⁶³Ga in the p3/2–f5/2–p1/2–g9/2 shell model with a Gaussian force

⁶³Ga is modelled as three protons and four neutrons outside an inert ⁵⁶Ni core, in the finite basis of the orbits 1p3/2, 0f5/2, 1p1/2 and 0g9/2 at ε = 0, 0.8, 1.1 and 3.5 MeV. They interact only through the force v exp(−r₁₂²/b²), for oscillator orbitals of length b, with v = −36, −24, −6 and 15 MeV in triplet-even, singlet-even, triplet-odd and singlet-odd states. Bound the ground-state energy E, the lowest of 810,367 levels.

Bounds are rounded outwards (lower ones down, upper ones up). Gaps come from the printed numbers, and each set of other percentages is rounded to sum to 100%, counting any unlisted rest.

Some diagonal elements of the interaction V, in MeV:
p3/2–p3/2, J = 0…3: −1.55, −1.09, −0.61, −2.10
p3/2–f5/2, J = 1…4: −2.56, −1.27, −0.86, −1.02 (T = 0) and −0.30, −0.35, −0.23, −0.78 (T = 1)
f5/2–f5/2, J = 0…5: −1.44, −0.94, −0.64, −0.80, −0.32, −1.99
Between J = 0 pairs in p3/2, f5/2, p1/2, g9/2, V ≈ [−1.55, −0.44, −0.94, −0.57; −0.44, −1.44, −0.35, −0.92; −0.94, −0.35, −0.88, −0.36; −0.57, −0.92, −0.36, −1.52].

Average over all determinants of protons (p3/2)³, neutrons (p3/2)⁴. Pair counts times means of the unrounded V, isospin 0 then 1, are 7.5·(−1.7990) + 13.5·(−0.7676) for p3/2–p3/2. With Σε = 0, this centroid gives E ≤ −23.85.

H is the sum over 21 pairs of V + (ε₁ + ε₂)/6, whose lowest eigenvalues, with their (J, T), are at least −3.706 (1⁺, 0), −3.108 (1⁺, 0), −2.800 (0⁺, 1) and −2.356 (3⁺, 0). So E ≥ 21·(−3.706) ≥ −77.83. By Sasaki's bound one pair state holds at most (7 − 1)/2 = 3 pairs, so filling the multiplets gives E ≥ 9·(−3.706) + 9·(−3.108) + 3·(−2.800) ≥ −69.73.

Minimizing ⟨H⟩ over two-body density matrices that obey necessary conditions gives a lower bound. Coupled to good angular momentum, the matrix has 133 entries, with ⟨T²⟩ ≥ 3/4. D, Q and G require ⟨O†O⟩ ≥ 0 for O = aa, a†a† and a†a, and T1 and T2 require ⟨O†O + OO†⟩ ≥ 0 for a†a†a† and a†a†a, in blocks labelled by the rank, parity and isospin of O. Where a row's optimum clearly violates a block not yet imposed, one is named.
conditions | blocks, largest size | E ≥ | gap | violated eigenvalue | time
D | 26, 6 | −65.60 | 1007% | G(1⁺, 0): −1.6 | 60 ms
DQ | 52, 6 | −65.60 | 1007% | G(1⁺, 0): −1.6 | 0.2 s
DG | 58, 9 | −31.74 | 109% | T2(3/2⁻, 1/2): −0.14 | 0.2 s
DQG | 84, 9 | −31.74 | 109% | T2(3/2⁻, 1/2): −0.14 | 0.3 s
+T1 | 130, 34 | −31.74 | 109% | T2(3/2⁻, 1/2): −0.14 | 1 s
+T2 | 181, 102 | −30.09 | 66% | – | 9 s
From above, Hartree–Fock (0.2 s) gives −26.03 and diagonalization in the better parity sector (405,940 states, 44 s) gives −27.62. So −30.09 ≤ E ≤ −27.62 MeV, with the lower bound from the +T2 row, whose own certificate isn't printed. Gaps to that upper bound are shares of 3.77 MeV, the trial state's gain below the centroid.

In the trial state, the DQG certificate's squares make up its gap of 4.12 MeV (G 83%, D 17%). Of its 32 G blocks, these matter most. Listed, from unrounded values, are the lowest eigenvalue at the DQ optimum, the MeV lost if the block is dropped, its squares' value in the trial state, and the main transitions in its leading square.
block | eigenvalue | loss | value | transitions
(1⁺, 0) | −1.61 | 3.0 | 0.44 | 97% g9/2→g9/2
(1⁺, 1) | −0.77 | 2.4 | 1.96 | 34% g9/2→g9/2, 19% f5/2→f5/2, 17% p3/2→p3/2
(2⁺, 0) | −1.17 | 0.72 | 0.26 | 40% f5/2→p1/2, 32% f5/2→p3/2, 14% p1/2→f5/2
(2⁺, 1) | −0.37 | 0.63 | 0.28 | 29% g9/2→g9/2, 28% f5/2→p1/2, 16% p1/2→p3/2
(3⁺, 0) | −1.09 | 0.26 | 0.17 | 99% g9/2→g9/2
(3⁻, 0) | −0.53 | 0.21 | 0.13 | 89% g9/2→p3/2, 5% g9/2→f5/2
(5⁻, 0) | −0.48 | 0.12 | 0.10 | 61% g9/2→p1/2, 22% g9/2→p3/2, 10% g9/2→f5/2
(2⁻, 1) | −0.12 | 0.10 | 0.05 | 92% g9/2→f5/2, 8% f5/2→g9/2

The orbits' occupations (uncertified), and the number of pairs in the fullest J = 0 isotriplet, with I the total spin:
optimum | p3/2 | f5/2 | p1/2 | g9/2 | pairs | ⟨I²⟩
DQ | 3.07 | 1.69 | 1.30 | 0.94 | 13.50 | −237.5
DQG | 3.62 | 1.62 | 1.48 | 0.28 | 2.00 | 0.2
+T1 | 3.62 | 1.62 | 1.48 | 0.28 | 2.00 | 0.2
+T2 | 4.37 | 0.96 | 1.49 | 0.18 | 2.10 | 0.6
Hartree–Fock | 5.42 | 0.05 | 1.52 | 0 | 1.70 | 8.1
diagonalization | 4.91 | 0.35 | 1.69 | 0.05 | 1.94 | 0.8

With ⟨H⟩ ≤ −27.62 added, the last rung proves that the lowest state has, on average, 2.05 to 6.55 nucleons in p3/2, 0.00 to 3.43 in f5/2, 0.14 to 3.21 in p1/2 and 0.00 to 1.26 in g9/2. So p3/2 holds at least 0.45 fewer than the 7 of simple filling.